Stability against breakup of p K⁺ K⁻ μ⁻

Four point charges move in continuous three-dimensional space, with H = Σ pᵢ²/2mᵢ + Σᵢ<ⱼ qᵢqⱼ/rᵢⱼ and ħ = 1. Particles 1 to 4 are p, K⁺, K⁻, μ⁻, with charges +1, +1, −1, −1 and masses 8.88, 4.672, 4.672, 1 in muon masses, so that energies are in muonic hartree. Only Coulomb forces act, and nothing decays. E is the bottom of the spectrum, at zero total momentum. Labels such as 13 name groups of particles. Is there a bound state, and by how much?

All bounds are rounded outwards (lower ones down, upper ones up), with T rounded up. Percentages come from the printed numbers and, except the first trial function's, are rounded down.

By the HVZ theorem the continuum starts at the lowest breakup into two fragments. A trial energy proves binding only against lower bounds on those. A fragment with no attraction counts as 0, and a pair with attraction −g/r and ν = 1/mᵢ + 1/mⱼ has −g²/(2ν). Triples are bounded below by a verified local energy (Barta) or by their pairs. Upper bounds come from Gaussians or from their own breakups. Rounded outwards:
13 (p K⁻): g = 1, ν = 1/8.88 + 1/4.672, energy [−1.53068, −1.53067]
14 (p μ⁻): g = 1, ν = 1/8.88 + 1, energy [−0.44940, −0.44939]
23 (K⁺ K⁻): g = 1, ν = 1/4.672 + 1/4.672, energy −1.168
24 (K⁺ μ⁻): g = 1, ν = 1/4.672 + 1, energy [−0.41185, −0.41184]
123 (p K⁺ K⁻): [−1.53458, −1.53067], not shown to be below its pair 13
124 (p K⁺ μ⁻): [−0.47329, −0.47122], at least 4.8% below its pair 14
134 (p K⁻ μ⁻): [−1.53344, −1.53067], not shown to be below its pair 13
234 (K⁺ K⁻ μ⁻): [−1.16959, −1.16800], not shown to be below its pair 23

The breakups are:
fragments | their charges | energy
13 + 24 | 0, 0 | [−1.94253, −1.94251]
14 + 23 | 0, 0 | [−1.61740, −1.61739]
134 + 2 | −1, +1 | [−1.53344, −1.53067]
123 + 4 | +1, −1 | [−1.53458, −1.53067]
234 + 1 | −1, +1 | [−1.16959, −1.16800]
124 + 3 | +1, −1 | [−0.47329, −0.47122]
12 + 34 | +2, −2 | 0
The lowest is 13 + 24.

A first trial function is exp(−Σ aᵢⱼrᵢⱼ²), with a₁₃ = 2.7, a₁₄ = 0.0018, a₂₃ = 0.010, a₂₄ = 0.19 and the rest zero. Its kinetic energy is (3/2)Σaν ≈ (3/2)(2.7 × 0.3267 + 0.0018 × 1.113 + 0.010 × 0.4281 + 0.19 × 1.214) ≈ 1.679. Each ⟨1/r⟩ is √(8/(πΩ)), where Ω is the pair's resistance in a network of conductances aᵢⱼ: Ω₁₂ = 85.13, Ω₁₃ = 0.3702, Ω₁₄ = 88.76, Ω₂₃ = 84.88, Ω₂₄ = 5.221, Ω₃₄ = 88.50. The potential energy is 0.1730 − 2.623 − 0.1694 − 0.1732 − 0.6984 + 0.1696 ≈ −3.321. The total, about −1.642, is 15% short of −1.94253.

Sums of such Gaussians, with every aᵢⱼ locally optimized as a random search adds terms, under a growing cap on their widths, give in ball arithmetic the upper bounds U. Margins are relative, and rounded down.
Gaussians | U | margin below −1.94253 | seconds
1 | −1.645 | −15.4% | 0.08
3 | −1.879 | −3.28% | 0.4
8 | −1.935 | −0.388% | 0.9
20 | −1.94175 | −0.0402% | 1.8
60 | −1.94237 | −0.00824% | 3.6
200 | −1.94270 | 0.00875% | 13

U first passes −1.94253 with 200 Gaussians. The system is bound, by at least 1.70×10⁻⁴. A separate splitting of H into triples gives E ≥ −2.1178, so the binding energy is at most 0.176.

In the last trial state (⟨1/r⟩ is rounded so as to raise the energy, and ⟨r⟩ is uncertified):
pairs | qᵢqⱼ | ⟨1/r⟩ | ⟨r⟩ | ⟨r⟩ of the pair alone
12 | +1 | 0.21051 | 12.4 | –
13 | −1 | 3.0321 | 0.498 | 0.490
14 | −1 | 0.19064 | 12.6 | 1.67
23 | −1 | 0.23739 | 12.4 | 0.642
24 | −1 | 0.82138 | 1.82 | 1.82
34 | +1 | 0.18564 | 12.6 | –
Its potential energy is thus V ≤ −3.8853, and its kinetic energy is found to be T ≤ 4.6268/m₁ + 0.39360/m₂ + 4.6553/m₃ + 0.34101/m₄. For other masses the same state, best dilated, gives E ≤ −V²/(4T). That proves binding if it's below each breakup whose fragments don't have opposite charges, since a 1/r tail binds any that do. For example:
change | T | E ≤ | those breakups ≥ | verdict
m₁ × 0.8 | 2.0730 | −1.8204 | −1.8211 (13 + 24) | undecided
m₁ × 1.25 | 1.8386 | −2.0525 | −2.0559 (13 + 24) | undecided
m₂ × 0.8 | 1.9638 | −1.9217 | −1.9252 (13 + 24) | undecided
m₂ × 1.25 | 1.9259 | −1.9595 | −1.9576 (13 + 24) | bound
m₃ × 0.8 | 2.1919 | −1.7217 | −1.7271 (13 + 24) | undecided
m₃ × 1.25 | 1.7435 | −2.1645 | −2.1734 (13 + 24) | undecided
m₄ × 0.8 | 2.0280 | −1.8608 | −1.8722 (13 + 24) | undecided
m₄ × 1.25 | 1.8746 | −2.0131 | −2.0238 (13 + 24) | undecided